A particle in an undecomino

· · · · A B
C D E F G ·
H I J · · ·
K · · · · ·

A to K are unit squares. Bound the lowest eigenvalue λ of the continuum −∇² in the lettered region, with ψ = 0 on its walls. Is the five-point finite-difference eigenvalue a bound here?

Bounds are rounded outwards (lower ones down, upper ones up). Gaps and percentages come from the printed bounds.

Enlarging the region lowers λ, so the enclosing 6×4 box gives λ ≥ π²(1/36 + 1/16) ≥ 0.8910. Rounding it into a disc of the same area 11 also lowers it (Faber–Krahn), so λ ≥ 2.4048²π/11 ≥ 1.651. Along a wall-to-wall chord of length ℓ, the kinetic energy is at least π²/ℓ² per unit probability. Summed over the axis-parallel chords through a point, 1/ℓ² is 1/25 + 1/9 = 34/225 in C; 1/9 + 1/9 = 2/9 in H; 1/25 + 1/4 = 29/100 in D, E and G; 1/9 + 1/4 = 13/36 in I and J; 1/4 + 1/4 = 1/2 in A; 1/25 + 1 = 26/25 in F; and no less in B and K. So λ ≥ 34π²/225 ≥ 1.491.

The inscribed 3×2 rectangle CDEHIJ gives λ ≤ 13π²/36 ≤ 3.565. A better trial state mixes the normalized ground states of three rectangles, each extended by zero: u₁ on CDEHIJ (3×2, level 3.565), u₂ on CDEFG (5×1, level 10.27) and u₃ on CHK (1×3, level 10.97). Where they overlap, (∫uᵢuⱼ, ∫∇uᵢ·∇uⱼ) is (0.439, 1.26) for u₁u₂; (0.290, 0.637) for u₁u₃; (0.0624, 0.0931) for u₂u₃. These are rounded to the safe side, and ψ = 50u₁ + 2u₂ + 3u₃ has ∫ψ² ≥ 2688.5488 and ∫|∇ψ|² ≤ 9496.5272, so λ ≤ 3.533.

Hersch's method gives each shared edge its own number p, and adds p∫ψ² over that edge to the energy on one side and −p∫ψ² on the other, which changes nothing in total. Each square then separates into intervals with these Robin coefficients at their ends (∞ at walls), and λ is at least the lowest square's level. The table gives each interval's two coefficients and its ground state, with rounded constants and coordinates measured within the square, and adds up the exact levels, each rounded down.

square | x ends: ground state | y ends: ground state | level ≥
A | (∞, 2.58): sin(2.39x) | (−1.69, ∞): sinh(1.54(1−y)) | 5.729 − 2.378 = 3.351
B | (−2.58, ∞): sinh(2.55(1−x)) | (∞, ∞): sin(πy) | −6.496 + 9.869 = 3.373
C | (∞, −0.6): sin(1.05x) | (−0.11, ∞): sin(1.50(1−y)) | 1.108 + 2.242 = 3.350
D | (0.6, 0.53): cos(1.02x − 0.53) | (−0.08, ∞): sin(1.52(1−y)) | 1.030 + 2.304 = 3.334
E | (−0.53, 2.54): sin(0.627(1−x) + 0.24) | (0.25, ∞): sin(1.72(1−y)) | 0.393 + 2.942 = 3.335
F | (−2.54, 1.48): cosh(2.55(1−x) + 0.66) | (∞, ∞): sin(πy) | −6.494 + 9.869 = 3.375
G | (−1.48, ∞): sinh(1.26(1−x)) | (∞, 1.69): sin(2.22y) | −1.586 + 4.933 = 3.347
H | (∞, −0.29): sin(1.36x) | (2.58, 0.11): sin(1.22y + 0.44) | 1.851 + 1.486 = 3.337
I | (0.29, 0.48): cos(0.846x − 0.33) | (∞, 0.08): sin(1.62y) | 0.716 + 2.624 = 3.340
J | (−0.48, ∞): sin(1.19(1−x)) | (∞, −0.25): sin(1.39y) | 1.407 + 1.941 = 3.348
K | (∞, ∞): sin(πx) | (∞, −2.58): sinh(2.55y) | 9.869 − 6.496 = 3.373

Hence λ ≥ 3.334, set by D. Subdividing tightens this. Each row below uses the optimal p on its grid for the lower bound, and Rayleigh–Ritz with piecewise biquadratic functions for the upper one. Graded parts grow as 1:3:5:… from both ends.

parts per side | numbers p | functions | lower | upper | gap/upper | time
1 | 12 | 25 | 3.340 | 3.465 | 3.6% | 8 ms
2 equal | 68 | 137 | 3.373 | 3.434 | 1.8% | 20 ms
4 equal | 312 | 625 | 3.399 | 3.427 | 0.82% | 40 ms
8 equal | 1328 | 2657 | 3.412 | 3.425 | 0.38% | 0.1 s
8 graded | 1328 | 2657 | 3.4179 | 3.4238 | 0.17% | 0.2 s
16 graded | 5472 | 10945 | 3.4218 | 3.4236 | 0.053% | 0.8 s

The certificate's 3.334 closes 95% of the gap between Faber–Krahn's 1.651 and the upper bound 3.4236.

On a box, the five-point Laplacian always underestimates λ. On this region it gives, in floating point:

spacing | inner points | eigenvalue | verdict
1/2 | 25 | 3.3479 | too low
1/3 | 70 | 3.4030 | too low
1/4 | 137 | 3.4185 | too low
1/6 | 337 | 3.4263 | too high
1/8 | 625 | 3.4276 | too high
1/12 | 1465 | 3.4273 | too high
1/16 | 2657 | 3.4266 | too high
1/24 | 6097 | 3.4256 | too high

It errs on both sides, so it is no bound of either kind.